A strict-correlation bound on the ground state of four electrons hopping on 5 sites of a face-centred cubic lattice

A finite lattice model has four spin-½ electrons, at most two per site. With coordinates in units of 1/√2, the sites are A (1,0,0), B (0,1,0), C (2,1,0), D (0,0,1), E (1,1,1). The Coulomb pair energy 60/r is rounded to w = 60, 42, 35 at squared distances r² = 1, 2, 3. A pair on one site has w = 120. A uniform field, adding 3 per unit of the first coordinate, gives the rounded site energies v = A 3, B 0, C 6, D 0, E 3. With n_i counting the particles on site i, the Hamiltonian is Ĥ = T + Σ v_i n_i + W, where W is the total repulsion and T hops with amplitude −t = −15 along the bonds AB, AC, AD, AE, BD, BE, CE, DE. E₀ is its lowest eigenvalue.

Bounds are rounded outwards (lower ones down, upper ones up) after allowing for numerical error, which can lower even a round value. Gaps come from the printed numbers.

The pair energies are
    A   B   C   D   E
A 120  60  60  60  60
B     120  42  60  60
C         120  35  60
D             120  60
E                 120

Upper bounds. Without hopping, a best configuration (list of occupied sites) is ABCD, with repulsion 60 + 60 + 60 + 42 + 60 + 35 = 317 and site energy 9, so E₀ ≤ 326. A trial vector from diagonalizing 100 states of least |S_z| gives E₀ ≤ 256.36, with ⟨n⟩ = A 0.51, B 0.83, C 1.19, D 0.96, E 0.51. Gaps are relative to the 69.64 that hopping gains.

Lower bounds. For any potential u, Ĥ = (T + Σ (v_i + u_i) n_i) + (W − Σ u_i n_i). The first part describes free fermions, and is at least the sum of its lowest filled levels, which are rounded down here. The second is classical, and is at least its minimum over the 45 configurations.
1. Take u = 0. The filled levels sum to −2·47.81 − 2·1.78 = −99.18. The classical minimum is 317, at ABCD (tied with BCDE). So E₀ ≥ 217.82 (gap 55%).
2. Take u = −v, which leaves bare hopping. The filled levels sum to −2·49.86 − 2·5.37 = −110.46. The classical minimum is 317 + 9 = 326, at ABCD (tied with BCDE). So E₀ ≥ 215.54 (gap 59%).
3. Take the mean field of the trial occupations, Σ_{j≠i} w_ij ⟨n_j⟩ + 60⟨n_i⟩, rounded and shifted: u = (39, 18, 0, 9, 39). The filled levels sum to −2·25.47 + 2·3.48 = −43.98. The classical minimum is 342 − 96 = 246, at ABCE. So E₀ ≥ 202.02 (gap 78%).
4. Maximize over u, which is Kohn–Sham theory with the strictly correlated functional, and round: u = (19, 1, 21, 0, 19). The filled levels sum to −2·38.09 + 2·11.73 = −52.72. The classical minimum is 317 − 41 = 276, at ABCD (tied with ACDE and BCDE). So E₀ ≥ 223.28 (gap 48%).

Before u is rounded, mixtures of the free ground states and of the classical minima share one density, A 0.60, B 0.81, C 1.00, D 1.00, E 0.60 (uncertified; rounding makes them total 4.01). The determinant of the filled levels is itself a trial state, with energy at most 276.6. The gap of 33.08 has two sources: the trial vector lies 12.06 above step 4's sum of levels and 21.02 above its classical minimum. Eight of the vector's likeliest configurations are
configuration | repulsion W | Σu | W − Σu above its minimum | probability
ABCD | 60 + 60 + 60 + 42 + 60 + 35 = 317 | 41 | 0 | 0.223
BCDE | 42 + 60 + 60 + 35 + 60 + 60 = 317 | 41 | 0 | 0.223
BCCD | 42 + 42 + 60 + 120 + 35 + 35 = 334 | 43 | 15 | 0.140
ACDE | 60 + 60 + 60 + 35 + 60 + 60 = 335 | 59 | 0 | 0.062
ABCE | 60 + 60 + 60 + 42 + 60 + 60 = 342 | 60 | 6 | 0.038
ABDE | 60 + 60 + 60 + 60 + 60 + 60 = 360 | 39 | 45 | 0.037
ACDD | 60 + 60 + 60 + 35 + 35 + 120 = 370 | 40 | 54 | 0.030
CDDE | 35 + 35 + 60 + 120 + 60 + 60 = 370 | 40 | 54 | 0.030

Changing the hopping, with u optimized anew and each gap relative to that hopping's gain:
t | E₀ ≥, with u = 0 | E₀ ≥, best u | E₀ ≤ | gap
1 | 314.8 | 319.26 | 324.55 | 365%
3 | 304.9 | 305.78 | 319.30 | 202%
10 | 254.4 | 258.61 | 286.81 | 72%
15 | 217.8 | 223.28 | 256.36 | 48%
30 | 107.5 | 116.10 | 154.02 | 22%
100 | −407.8 | −393.40 | −354.52 | 5.7%